Lehmann's bounds on four ³A′ levels of BeH₂⁴⁺ (triangle with sides R and 3R/2 at 120°, R = 1.25 bohr)

Two electrons move in the continuum around fixed nuclei: H(1) is a distance R from H(2) and Be is 3R/2 from it, at an angle of 120°, where R = 1.25. In atomic units Ĥ = h₁ + h₂ + 1/r₁₂, with h = −∇²/2 − 1/r_H(1) − 1/r_H(2) − 4/r_Be. Energies omit the nuclear repulsion, 1/1.25 + 4/1.875 + 4/2.724 ≈ 4.402. The point group is Cs, with H(1) at (1.99, 0, 0), H(2) at (0.94, −0.68, 0) and Be at (−0.73, 0.17, 0). In the sector ³A′ (totally symmetric), the levels are E₀ ≤ E₁ ≤ …, with each multiplet counted once. Enclose the lowest few together.

Energy bounds are rounded outwards (lower ones and ρ down, upper ones up), and certified gaps are rounded up. Heights above E₀ and their percentages come from the printed bounds.

The states of h below −1.16 are counted by the eigenvalues above 1 of its Birman–Schwinger kernel. Expanding that in 1518 Sturmians, with a bound on the rest, shows that eigenvalue number 19 is at most 0.974, so there are only 18: 13×a′ + 5×a″. Gaussian orbitals |i⟩ approximate those, and 11×a′ + 4×a″ more allow for correlation. Bounds on their residuals prove h ≥ Σ eᵢ|i⟩⟨i| − 1.16(1 − P), where P projects on all 33. These are the main ones used below, with their radius about the centre of charge, their mean inverse distance from each kind of centre (which shows where they sit) and their e:

orbital | √⟨r²⟩ | ⟨1/r_H(1)⟩ | ⟨1/r_H(2)⟩ | ⟨1/r_Be⟩ | e
1a′ | 0.861 | 0.37 | 0.54 | 4.00 | −8.909
2a′ | 1.28 | 0.70 | 1.16 | 0.80 | −3.478
3a′ | 1.45 | 0.40 | 0.53 | 1.00 | −2.872
4a′ | 1.9 | 0.30 | 0.39 | 1.04 | −2.669
5a′ | 1.8 | 1.00 | 0.84 | 0.72 | −2.497
6a′ | 2.1 | 0.66 | 0.79 | 0.55 | −1.985
7a′ | 2.6 | 0.41 | 0.56 | 0.47 | −1.686
8a′ | 2.4 | 0.35 | 0.42 | 0.50 | −1.592

Without repulsion a configuration has its bare energy, the sum of its e. A state with an electron outside P is only known to lie above −8.909 − 1.16 = −10.069, a ceiling on every bound from these orbitals. Bazley's projection restores part of the repulsion: by Cauchy–Schwarz, 1/r₁₂ is at least the operator that is (Q r₁₂ Q)⁻¹ on a set Q of configurations and 0 elsewhere, so that replacement lowers every level.

Alone in Q, a configuration is lifted by 1/⟨r₁₂⟩, which is less than its true ⟨1/r₁₂⟩, while the others stay at their bare energies. The lowest few are:

sector | configuration | bare | ⟨r₁₂⟩ | bare + 1/⟨r₁₂⟩ | ⟨1/r₁₂⟩
³A′ | 1a′ 2a′ | −8.909 − 3.478 = −12.387 | 1.680 | −11.79 | 0.710
³A′ | 1a′ 3a′ | −8.909 − 2.872 = −11.781 | 1.348 | −11.04 | 0.902
³A′ | 1a′ 4a′ | −8.909 − 2.669 = −11.578 | 1.426 | −10.88 | 0.840
³A′ | 1a′ 5a′ | −8.909 − 2.497 = −11.406 | 2.154 | −10.94 | 0.618
³A′ | 1a′ 6a′ | −8.909 − 1.985 = −10.894 | 2.316 | −10.46 | 0.526
³A′ | 1a′ 7a′ | −8.909 − 1.686 = −10.595 | 2.666 | −10.22 | 0.454
³A′ | 1a′ 8a′ | −8.909 − 1.592 = −10.501 | 2.330 | −10.07 | 0.498

That projection supplies a ρ ≤ Eₙ. Take the lowest n Ritz functions ψ of K correlated Gaussians, with upper bounds λ and residuals r = (Ĥ − λ)ψ. If their matrix of (Ĥ − x)(Ĥ − ρ) has k negative eigenvalues, then at least k levels lie between x and ρ, so Eₙ₋ₖ > x. That is Lehmann's bound. Even with half its kinetic energy, h is certified to stay above −18.5. So with T the electrons' kinetic energy and any s > 0, Ĥ + c ≥ (T + s)/2 for c = 37 + s/2. Dividing the product by Ĥ + c gives a weighted bound, in which (ρ + c)μ takes the place of ‖r‖² when x is near λ, for a certified μ ≥ 2⟨r|(T + s)⁻¹|r⟩. For comparison, "one by one" estimates the gap from applying that to single functions from the top down, each taking as its ρ the better of the result for the level above and Bazley's bound on it.

³A′ has 24·23/2 (a′⊗a′) + 9·8/2 (a″⊗a″) = 312 configurations. With Q made from the lowest orbitals:

orbitals | size of Q | E₀ ≥ | E₁ ≥ | E₂ ≥ | E₃ ≥ | E₄ ≥
2 | 1 | −11.792 | −11.781 | −11.578 | −11.406 | −10.894
3 | 3 | −11.792 | −11.578 | −11.406 | −11.038 | −10.894
6 | 10 | −11.769 | −11.038 | −10.901 | −10.894 | −10.838
9 | 22 | −11.764 | −11.032 | −10.901 | −10.835 | −10.501
13 | 42 | −11.764 | −11.018 | −10.899 | −10.834 | −10.424
18 | 88 | −11.760 | −11.015 | −10.881 | −10.810 | −10.417
25 | 174 | −11.752 | −10.994 | −10.868 | −10.787 | −10.401
33 | 312 | −11.742 | −10.973 | −10.840 | −10.761 | −10.384

Take n = 4, ρ = −10.384, s = 10 and c = 42. In brackets is each Ritz value's gap to its weighted lower bound, with both rounded outwards:

K | λ₀ | λ₁ | λ₂ | λ₃ | seconds
8 | −11.385 (no bound) | −10.596 (no bound) | −10.510 (no bound) | −10.351 (no bound) | 0.3
16 | −11.624 (12.358) | −10.806 (9.873) | −10.722 (8.497) | −10.613 (4.631) | 0.6
32 | −11.712 (4.097) | −10.908 (3.704) | −10.804 (1.962) | −10.710 (1.540) | 0.9
64 | −11.726 (0.163) | −10.952 (0.709) | −10.821 (0.659) | −10.739 (0.497) | 2.4
128 | −11.729 (0.033) | −10.958 (0.124) | −10.824 (0.121) | −10.743 (0.125) | 8.3
256 | −11.7299 (0.0048) | −10.959 (0.018) | −10.825 (0.015) | −10.744 (0.025) | 28

At K = 256, the certified gaps compare with the estimates from the matrix's diagonal alone:

level | ‖r‖²/(ρ − λ) | unweighted gap | μ(ρ + c)/(ρ − λ) | weighted gap | one by one
E₀ | 3.33/1.3459 ≈ 2.5 | 9.2 | 0.000199·31.616/1.3459 ≈ 0.0047 | 0.0048 | 0.0082
E₁ | 3.67/0.575 ≈ 6.4 | 8.0 | 0.000316·31.616/0.575 ≈ 0.017 | 0.018 | 0.083
E₂ | 3.57/0.441 ≈ 8.1 | 6.6 | 0.000196·31.616/0.441 ≈ 0.014 | 0.015 | 0.096
E₃ | 3.64/0.360 ≈ 10 | 3.5 | 0.000281·31.616/0.360 ≈ 0.025 | 0.025 | 0.025

Unweighted, λ − ‖r‖²/(ρ − λ) is lower for the top function (about −20.74) than for the first (−14.23), and counting down from ρ gives the lowest bound to E₀.

level | leading configurations (uncertified) | best enclosure | height above E₀
E₀ | 1a′ 2a′ 95% | [−11.7347, −11.7299] | —
E₁ | 1a′ 3a′ 87%, 1a′ 6a′ 5% | [−10.973, −10.959] (Bazley's) | [0.7569, 0.7757] (±1.2%)
E₂ | 1a′ 4a′ 50%, 1a′ 5a′ 42% | [−10.840, −10.825] (Bazley's) | [0.8899, 0.9097] (±1.1%)
E₃ | 1a′ 4a′ 44%, 1a′ 5a′ 43% | [−10.761, −10.744] (Bazley's) | [0.9689, 0.9907] (±1.1%)